Bound states of a waveguide junction with three leads

· · · ↑ · · · · · · ·
· · · A B · · · C · ·
← D · · E F G H I J ·
· K L M N · · · · O →

The lettered columns are 1, 1, 3, 3, 3, 3, 3, 1 and 2 wide, and the rows, from the top, 3, 1 and 2 high. Each arrow continues its row or column to infinity. With hard walls, bound the eigenvalues λₙ of −∇² below the continuum.

Bounds are rounded outwards (lower ones down, upper ones up). Gaps and binding energies come from the printed numbers.

The leads are 1, 2 and 3 wide, so the continuum's edge is π²/9 = 1.096623. Hersch's method gives each shared border its own number p, and adds p∫ψ² over that border to the energy on one side and −p∫ψ² on the other, which changes nothing in total. Each piece then separates into intervals with these Robin coefficients at their ends (∞ at walls), and λ₁ is at least the lowest piece's level. The table gives each interval's two coefficients and its ground state, with rounded constants and coordinates measured within the piece, and adds up the exact levels, each rounded down.

piece | x ends: ground state | y ends: ground state | level ≥
A | (∞, −0.1): sin(0.451x) | (∞, 0.56): sin(0.740y) | 0.203 + 0.547 = 0.750
B | (0.1, ∞): sin(0.580(3−x)) | (0.3, ∞): sin(0.665(3−y)) | 0.336 + 0.442 = 0.778
C | (∞, ∞): sin(πx) | (−3, ∞): sinh(3.00(3−y)) | 9.869 − 9.000 = 0.869
D | (3.01, ∞): sin(2.46(1−x)) | (−2.3, ∞): sinh(2.25(1−y)) | 6.036 − 5.060 = 0.976
E | (∞, 3): sin(0.945x) | (0.4, −0.3): sinh(0.139y + 0.36) | 0.893 − 0.020 = 0.873
F | (−3, 3): exp(−3x) | (∞, ∞): sin(πy) | −9.000 + 9.869 = 0.869
G | (−3, 3): exp(−3x) | (∞, ∞): sin(πy) | −9.000 + 9.869 = 0.869
H | (−3, 2.2): cosh(3.00(3−x) + 0.94) | (∞, ∞): sin(πy) | −9.001 + 9.869 = 0.868
I | (−2.2, 1.7): cosh(2.21(1−x) + 1.0) | (∞, 3): sin(2.46y) | −4.871 + 6.030 = 1.159
J | (−1.7, ∞): sinh(1.70(2−x)) | (0.8, ∞): sin(1.96(1−y)) | −2.877 + 3.836 = 0.959
K | (∞, −1.3): sinh(0.978x) | (∞, 2.3): sin(1.31y) | −0.956 + 1.720 = 0.764
L | (1.3, −1.3): exp(1.3x) | (∞, ∞): sin(πy/2) | −1.690 + 2.467 = 0.777
M | (1.3, −1.3): exp(1.3x) | (∞, ∞): sin(πy/2) | −1.690 + 2.467 = 0.777
N | (1.3, ∞): sin(0.854(3−x)) | (∞, −0.4): sin(0.380y) | 0.728 + 0.144 = 0.872
O | (∞, 1.3): sin(1.20x) | (∞, −0.8): sinh(0.713y) | 1.436 − 0.508 = 0.928

The lead at D, with p = −3.01, has π² − 3.01² ≥ 0.809, the lead at A, with p = −0.56, has π²/9 − 0.56² ≥ 0.783 and the lead at O, with p = −1.3, has π²/4 − 1.3² ≥ 0.777. So λ₁ ≥ 0.750.

Cutting off a lead 1.5 widths down with a Robin wall of coefficient κ leaves a tail that costs at least its threshold minus κ². So λₙ is at least the smaller of that and the cut region's n-th level, which finite elements bound by Lehmann–Goerisch. The same functions, with tails that decay at the rate κ, give upper bounds. Binding is the edge minus the upper bound.

n | widest lead's κ | lower | upper | binding/edge | gap/binding
1 | 0.3928 | 0.942247 | 0.942269 | 14.1% | 0.014%

Neumann cuts at the arrows' tails (Robin ones in narrower leads) leave level 2 at or above 1.263, so exactly one level lies below the edge. The maps give the trial probabilities in percent (uncertified).

n = 1, with 12% in the leads:
 ·  · 37 39  ·  ·  · <1  ·
<1  ·  ·  8 <1 <1 <1 <1 <1
<1 <1 <1  4  ·  ·  ·  · <1